Dicke model of 5 + 5 + 4 qubits

Qubits with Pauli matrices X, Y, Z form groups of N = 5, 5 and 4, and Σₛ sums over group s. They couple to an untruncated mode through q = a + a† and yₛ = ΣₛXᵢ/√Nₛ. In units of a's quantum,
H = a†a + 0.125Σ₁Zᵢ + 0.25Σ₂Zᵢ + 2Σ₃Zᵢ + 0.25qy₁ + 0.5qy₂ + 0.5qy₃.
Enclose the ground energy E over all spin sectors, and ⟨q²⟩.

Bounds are rounded outwards (lower ones down, upper ones up), and product states' energies are rounded up. Gaps come from the printed numbers.

With |A|² = A†A, a†a = |a − a†|²/4 + q²/4 − 1/2, so the commuting coordinates x = (q, y₁, y₂, y₃) have the potential xᵀKx/4, with K = [1, 0.5, 1, 1; 0.5, 0, 0, 0; 1, 0, 0, 0; 1, 0, 0, 0]. The qubits' splittings are Δ = 0.25, 0.5, 4. If each group were an oscillator (Holstein–Primakoff), the squared frequencies would be the eigenvalues of diag(1, 0.25, 0.5, 4)(K + diag(0, 0.25, 0.5, 4)), so z⁴ − 17.3125z³ + 16.765625z² + 5.03125z − 0.5625 = 0 and z ≈ −0.309, 0.0882, 1.27, 16.3. A negative root means that ⟨X⟩ = 0 is unstable at large N, so there is no estimate. A product state with ⟨X⟩ = 0.966, 0.966, 0.462, and each mode in its best Gaussian state, gives E ≤ −11.9146. Ritz's method on 2340 permutation-symmetric states about it gives E ≤ −11.9624, a gain of C ≈ 0.0478.

From below, subtract |A|²/4 for one operator A on each mode and each qubit, as if the ground state were a Gaussian in x.
For a: A = (a − a†) + 0.916q + 0.617y₁ + 1.048y₂ + 0.225y₃. Its commutator leaves (0.916 − 1)/2 = −0.042.
For a qubit of group 1: A = −icY + 0.98(X − y₁/√5) + (0.055q + 0.521y₁ − 0.403y₂ − 0.003y₃)/√5. Its own X has the weight 0.98 + (0.521 − 0.98)/5 = 0.8882, so c = 0.25/0.8882 ≈ 0.28147 makes the commutator supply 0.125Z. In the sum over the group, Σ(X − y/√N)² = N − y² and its cross terms cancel, so the group costs 5(c² + 0.98²)/4 ≤ 1.2996.
For a qubit of group 2: A = −icY + 1.389(X − y₂/√5) + (0.126q − 0.549y₁ + 0.808y₂ − 0.007y₃)/√5. Its own X has the weight 1.389 + (0.808 − 1.389)/5 = 1.2728, so c = 0.5/1.2728 ≈ 0.39283, and the cost is 5(c² + 1.389²)/4 ≤ 2.6046.
For a qubit of group 3: A = −icY + 2.129(X − y₃/√4) + (0.375q − 0.066y₁ − 0.109y₂ + 2.116y₃)/√4. Its own X has the weight 2.129 + (2.116 − 2.129)/4 = 2.12575, so c = 4/2.12575 ≈ 1.88169, and the cost is 4(c² + 2.129²)/4 ≤ 8.0734.
Let W's rows be the linear forms in x that end each A. What is left of K is
K + diag(0, 0.98², 1.389², 2.129²) − WᵀW = [0.001418, 0.000097, 0.001264, 0.001447; 0.000097, 0.002513, −0.000255, −0.001449; 0.001264, −0.000255, 0.003863, −0.000709; 0.001447, −0.001449, −0.000709, 0.004502].
That is positive semidefinite, with the nonzero pivots 0.0014, 0.0025, 0.0027, 2.5e-4, so E ≥ −0.042 − 1.2996 − 2.6046 − 8.0734 = −12.0196.

With more digits, and with parts of W left out:
restriction | lower bound | gap/C | time
no x in the mode's A (adiabatic) | −12.415 | 9.5 | 10 ms
W diagonal | −13.828 | 39 | 10 ms
no q in the qubits' A | −12.185 | 4.7 | 10 ms
no y in the mode's A | −12.401 | 9.2 | 10 ms
no restriction | −12.0154 | 1.1 | 10 ms

Re-optimized squares give H + 0.05q² ≥ −11.2925 and H − 0.01q² ≥ −12.2063. Subtracting E ≤ −11.9624 and dividing shows 13.398 ≤ ⟨q²⟩ ≤ 24.39 in the ground state, where a's vacuum has 1.

With one thing changed, and C taken afresh in each row:
change | product state's ⟨X⟩ | its energy | oscillator estimate | E | gap/C
mode–qubit couplings × 0.25 | 0, 0, 0 | −9.875000 | −9.892710 | [−9.892615, −9.892597] | 0.0010
× 0.5 | 0, 0, 0 | −9.8750 | −9.9707 | [−9.9646, −9.9632] | 0.016
× 0.75 | 0.859, 0.859, 0.229 | −10.315 | unstable | [−10.441, −10.380] | 0.94
× 1.5 | 0.995, 0.995, 0.813 | −18.702 | unstable | [−18.789, −18.729] | 2.2
× 2 | 0.999, 0.999, 0.934 | −30.177 | unstable | [−30.252, −30.189] | 5.3
each N × 4 | 0.966, 0.966, 0.462 | −47.658 | unstable | [−47.755, −47.705] | 1.1
each N × 20 | 0.966, 0.966, 0.462 | −238.293 | unstable | [−238.388, −238.340] | 1.0